A ladder of bounds on the lowest ¹A₁, ³A₁ and ³E levels of He₂H₃⁵⁺ (centred tetrahedron, R = 2.5 bohr)

Two electrons move in the continuum around fixed nuclei: He(2), H(1), H(2) and H(3) form a regular tetrahedron, at a distance R from He(1) at its centre, where R = 2.5. In atomic units Ĥ = h₁ + h₂ + 1/r₁₂, with h = −∇²/2 − 2/r_He(1) − 2/r_He(2) − 1/r_H(1) − 1/r_H(2) − 1/r_H(3). Energies omit the nuclear repulsion, 3·2/2.5 + 4/2.5 + 3·1/4.082 + 3·2/4.082 ≈ 6.205. The point group is C3v, with He(1) at (0, 0, 0.36), He(2) at (0, 0, −2.14) and H(1) at (2.36, 0, 1.19) and the others placed by symmetry. In each of the sectors ¹A₁ (totally symmetric), ³A₁ and ³E (transforming like x), the levels are E₀ ≤ E₁ ≤ …, with each multiplet counted once. Enclose E₀.

Bounds are rounded outwards (lower ones and ρ down, upper ones up). Percentage gaps come from the printed numbers.

The simplest bound unites the centres. With the hydrogen-like g_A = −∇²/2 − 7/r_A, h = (2/7)g_He(1) + (2/7)g_He(2) + (1/7)g_H(1) + (1/7)g_H(2) + (1/7)g_H(3), so dropping the repulsion and filling each g's shells gives at least −49 for singlets (1s²) and −30.625 for triplets (1s 2s). The states of h below −1.23 are counted by the eigenvalues above 1 of its Birman–Schwinger kernel. Expanding that in 1925 Sturmians, with a bound on the rest, shows that eigenvalue number 23 is at most 0.965, so there are only 22: 9×a₁ + 6×e + a₂. Gaussian orbitals |i⟩ approximate those, and 2×e + 2×a₁ more allow for correlation. Bounds on their residuals prove h ≥ Σ eᵢ|i⟩⟨i| − 1.23(1 − P), where P projects on all 28. These are the main ones used below, with their radius about the centre of charge, their mean inverse distance from each kind of centre (which shows where they sit) and their e:

orbital | √⟨r²⟩ | ⟨1/r_He(1)⟩ | ⟨1/r_He(2)⟩ | ⟨1/r_H(1)⟩ | e
1a₁ | 0.976 | 1.94 | 0.45 | 0.39 | −4.015
2a₁ | 2.18 | 0.51 | 1.93 | 0.26 | −3.537
1e | 2.19 | 0.59 | 0.34 | 0.47 | −2.430
3a₁ | 2.46 | 0.62 | 0.29 | 0.50 | −2.343
4a₁ | 2.0 | 0.71 | 0.64 | 0.34 | −2.192
2e | 2.6 | 0.44 | 0.45 | 0.41 | −1.966
3e | 2.7 | 0.45 | 0.38 | 0.35 | −1.749

¹A₁ has 11·12/2 (a₁⊗a₁) + 8·9/2 (e⊗e) + 1·2/2 (a₂⊗a₂) = 103 configurations. ³A₁ has 11·10/2 (a₁⊗a₁) + 8·7/2 (e⊗e) = 83 configurations. ³E has 11·8 (a₁⊗e) + 8·7/2 (e⊗e) + 8·1 (e⊗a₂) = 124 configurations. Without repulsion a configuration has its bare energy, the sum of its e. A state with an electron outside P is only known to lie above −4.015 − 1.23 = −5.245, a ceiling on every bound from these orbitals. Bazley's projection restores part of the repulsion: by Cauchy–Schwarz, 1/r₁₂ is at least the operator that is (Q r₁₂ Q)⁻¹ on a set Q of configurations and 0 elsewhere, so that replacement lowers every level.

Alone in Q, a configuration is lifted by 1/⟨r₁₂⟩, which is less than its true ⟨1/r₁₂⟩, while the others stay at their bare energies. The lowest few are:

sector | configuration | bare | ⟨r₁₂⟩ | bare + 1/⟨r₁₂⟩ | ⟨1/r₁₂⟩
¹A₁ | (1a₁)² | −4.015 − 4.015 = −8.030 | 1.178 | −7.18 | 1.19
¹A₁ | 1a₁ 2a₁ | −4.015 − 3.537 = −7.552 | 2.329 | −7.12 | 0.559
¹A₁ | (2a₁)² | −3.537 − 3.537 = −7.074 | 1.244 | −6.27 | 1.18
¹A₁ | 1a₁ 3a₁ | −4.015 − 2.343 = −6.358 | 2.326 | −5.93 | 0.587
³A₁ | 1a₁ 2a₁ | −4.015 − 3.537 = −7.552 | 2.573 | −7.16 | 0.420
³A₁ | 1a₁ 3a₁ | −4.015 − 2.343 = −6.358 | 2.422 | −5.95 | 0.475
³A₁ | 1a₁ 4a₁ | −4.015 − 2.192 = −6.207 | 2.165 | −5.75 | 0.545
³A₁ | 2a₁ 3a₁ | −3.537 − 2.343 = −5.880 | 3.760 | −5.61 | 0.299
³E | 1a₁ 1e | −4.015 − 2.430 = −6.445 | 2.277 | −6.01 | 0.512
³E | 1a₁ 2e | −4.015 − 1.966 = −5.981 | 2.663 | −5.61 | 0.427
³E | 2a₁ 1e | −3.537 − 2.430 = −5.967 | 3.226 | −5.66 | 0.351
³E | 1a₁ 3e | −4.015 − 1.749 = −5.764 | 2.724 | −5.40 | 0.428

With Q made of all configurations of the lowest orbitals (45 s in all), each sector's first two levels are bounded as follows:

orbitals | size of Q in ¹A₁ | E₀ ≥ | E₁ ≥ | size of Q in ³A₁ | E₀ ≥ | E₁ ≥ | size of Q in ³E | E₀ ≥ | E₁ ≥
1 | 1 | −7.552 | −7.182 | 0 | −7.552 | −6.358 | 0 | −6.445 | −5.981
2 | 3 | −7.255 | −6.986 | 1 | −7.164 | −6.358 | 0 | −6.445 | −5.981
4 | 4 | −7.253 | −6.984 | 1 | −7.164 | −6.358 | 2 | −6.006 | −5.981
5 | 7 | −7.243 | −6.974 | 3 | −7.160 | −6.207 | 3 | −6.003 | −5.981
8 | 13 | −7.240 | −6.955 | 7 | −7.154 | −5.945 | 9 | −6.000 | −5.764
12 | 27 | −7.236 | −6.943 | 18 | −7.150 | −5.943 | 21 | −5.996 | −5.645
22 | 67 | −7.232 | −6.934 | 51 | −7.148 | −5.931 | 75 | −5.984 | −5.641
26 | 82 | −7.230 | −6.927 | 64 | −7.148 | −5.929 | 108 | −5.981 | −5.639
28 | 103 | −7.226 | −6.909 | 83 | −7.145 | −5.926 | 124 | −5.980 | −5.639

For a normalized ψ of K symmetrized correlated Gaussians, λ = ⟨Ĥ⟩ is an upper bound and r = (Ĥ − λ)ψ is the residual. If λ < ρ ≤ E₁, then (Ĥ − E₀)(Ĥ − ρ) ≥ 0, which gives Temple's E₀ ≥ λ − ‖r‖²/(ρ − λ). Even with half its kinetic energy, h is certified to stay above −7.5. So with T the electrons' kinetic energy and any s > 0, Ĥ + c ≥ (T + s)/2 for c = 15 + s/2. Dividing the product by Ĥ + c discounts the residual's short wavelengths, and gives the weighted bound E₀ ≥ λ − μ(ρ + c)/(ρ − λ) for a certified μ ≥ 2⟨r|(T + s)⁻¹|r⟩. Both norms are rounded up far enough to cover the rounding of λ.

¹A₁ has ρ = −6.909, s = 5 and c = 17.5:

K | λ | ‖r‖² | μ | Temple's bound | weighted bound | seconds
2 | −6.808 | 9.47 | 0.471 | no bound | no bound | 0.2
4 | −7.079 | 8.40 | 0.184 | −56.5 | −18.543 | 0.5
8 | −7.169 | 5.93 | 0.0580 | −30.0 | −9.532 | 0.9
16 | −7.193 | 3.28 | 0.0153 | −18.8 | −7.764 | 2.0
32 | −7.1997 | 1.62 | 0.00251 | −12.78 | −7.2912 | 5.2
64 | −7.2008 | 0.751 | 0.000322 | −9.78 | −7.2125 | 21
128 | −7.20099 | 0.266 | 2.91×10⁻⁵ | −8.112 | −7.20205 | 80

In the last row ρ − λ = 0.29199, so the weighted bound subtracts 2.91×10⁻⁵·10.591/0.29199 ≤ 0.00106.

³A₁ has ρ = −5.926, s = 5 and c = 17.5:

K | λ | ‖r‖² | μ | Temple's bound | weighted bound | seconds
2 | −6.779 | 9.29 | 0.448 | −17.7 | −12.858 | 0.2
4 | −7.050 | 7.91 | 0.147 | −14.09 | −8.564 | 0.4
8 | −7.122 | 4.40 | 0.0254 | −10.81 | −7.368 | 1.1
16 | −7.1343 | 2.39 | 0.00470 | −9.12 | −7.1794 | 2.6
32 | −7.13649 | 1.29 | 0.000864 | −8.21 | −7.14476 | 7.4
64 | −7.136843 | 0.538 | 9.32×10⁻⁵ | −7.582 | −7.137734 | 23
128 | −7.1368790 | 0.196 | 8.34×10⁻⁶ | −7.299 | −7.1369588 | 83

In the last row ρ − λ = 1.2108790, so the weighted bound subtracts 8.34×10⁻⁶·11.574/1.2108790 ≤ 0.0000798.

³E has ρ = −5.639, s = 5 and c = 17.5:

K | λ | ‖r‖² | μ | Temple's bound | weighted bound | seconds
2 | −5.818 | 4.58 | 0.145 | −31.5 | −15.427 | 0.2
4 | −5.901 | 3.34 | 0.0558 | −18.7 | −8.428 | 0.4
8 | −5.933 | 2.32 | 0.0364 | −13.83 | −7.402 | 1
16 | −5.958 | 1.81 | 0.0129 | −11.64 | −6.438 | 2.5
32 | −5.9646 | 0.955 | 0.00274 | −8.90 | −6.0645 | 7.6
64 | −5.9660 | 0.431 | 0.000494 | −7.29 | −5.9840 | 23
128 | −5.96623 | 0.225 | 7.86×10⁻⁵ | −6.654 | −5.96908 | 86

In the last row ρ − λ = 0.32723, so the weighted bound subtracts 7.86×10⁻⁵·11.861/0.32723 ≤ 0.00285.

Here are the lower bounds together. In brackets is each one's gap to the best upper bound, relative to the ionization energy (the ion's ground energy, from a separate trial function, less this level's upper bound: −4.014 + 7.200 = 3.186 for ¹A₁, −4.014 + 7.136 = 3.122 for ³A₁, −4.014 + 5.966 = 1.952 for ³E).

method | ¹A₁ | ³A₁ | ³E
united centres | −49 (1312%) | −30.625 (752%) | −30.625 (1263%)
bare | −8.030 (26%) | −7.552 (13%) | −6.445 (25%)
Bazley, one configuration | −7.552 (11%) | −7.164 (0.87%) | −6.006 (2.0%)
Bazley, 28 orbitals | −7.226 (0.78%) | −7.145 (0.26%) | −5.980 (0.71%)
Temple | −8.112 (29%) | −7.299 (5.2%) | −6.654 (35%)
weighted | −7.20205 (0.033%) | −7.1369588 (0.0026%) | −5.96908 (0.15%)
E₀ ∈ | [−7.20205, −7.20099] | [−7.1369588, −7.1368790] | [−5.96908, −5.96623]

³A₁ − ¹A₁ is in [0.0640312, 0.0651710], and the first row whose bound on ³A₁ proves that order is "Bazley, one configuration". ³E − ¹A₁ is in [1.23191, 1.23582], and the first row whose bound on ³E proves that order is "bare". Adding at least 6.204 for the centres puts ¹A₁ above −0.999, at least 3.001 above separated ground-state He⁺ + He⁺ + H⁺ + H⁺ + H⁺ (−2 − 2 = −4). Adding at least 6.204 for the centres puts ³A₁ above −0.933, at least 3.067 above separated ground-state He⁺ + He⁺ + H⁺ + H⁺ + H⁺. The lowest triplet is ³A₁, as the same methods give ³E ≥ −5.96908 and at least −5.245 in every other sector. The last trial functions have these means, which are not bounds (Σ runs over the electrons, and equivalent centres are averaged):

state | kinetic energy | r₁₂ | 1/r₁₂ | Σ1/r_He(1) | Σ1/r_He(2) | Σ1/r_H(1)
¹A₁ | 3.613 | 2.41 | 0.500 | 2.527 | 2.125 | 0.670
³A₁ | 4.043 | 2.65 | 0.405 | 2.422 | 2.394 | 0.651
³E | 2.539 | 2.58 | 0.443 | 2.326 | 0.834 | 0.876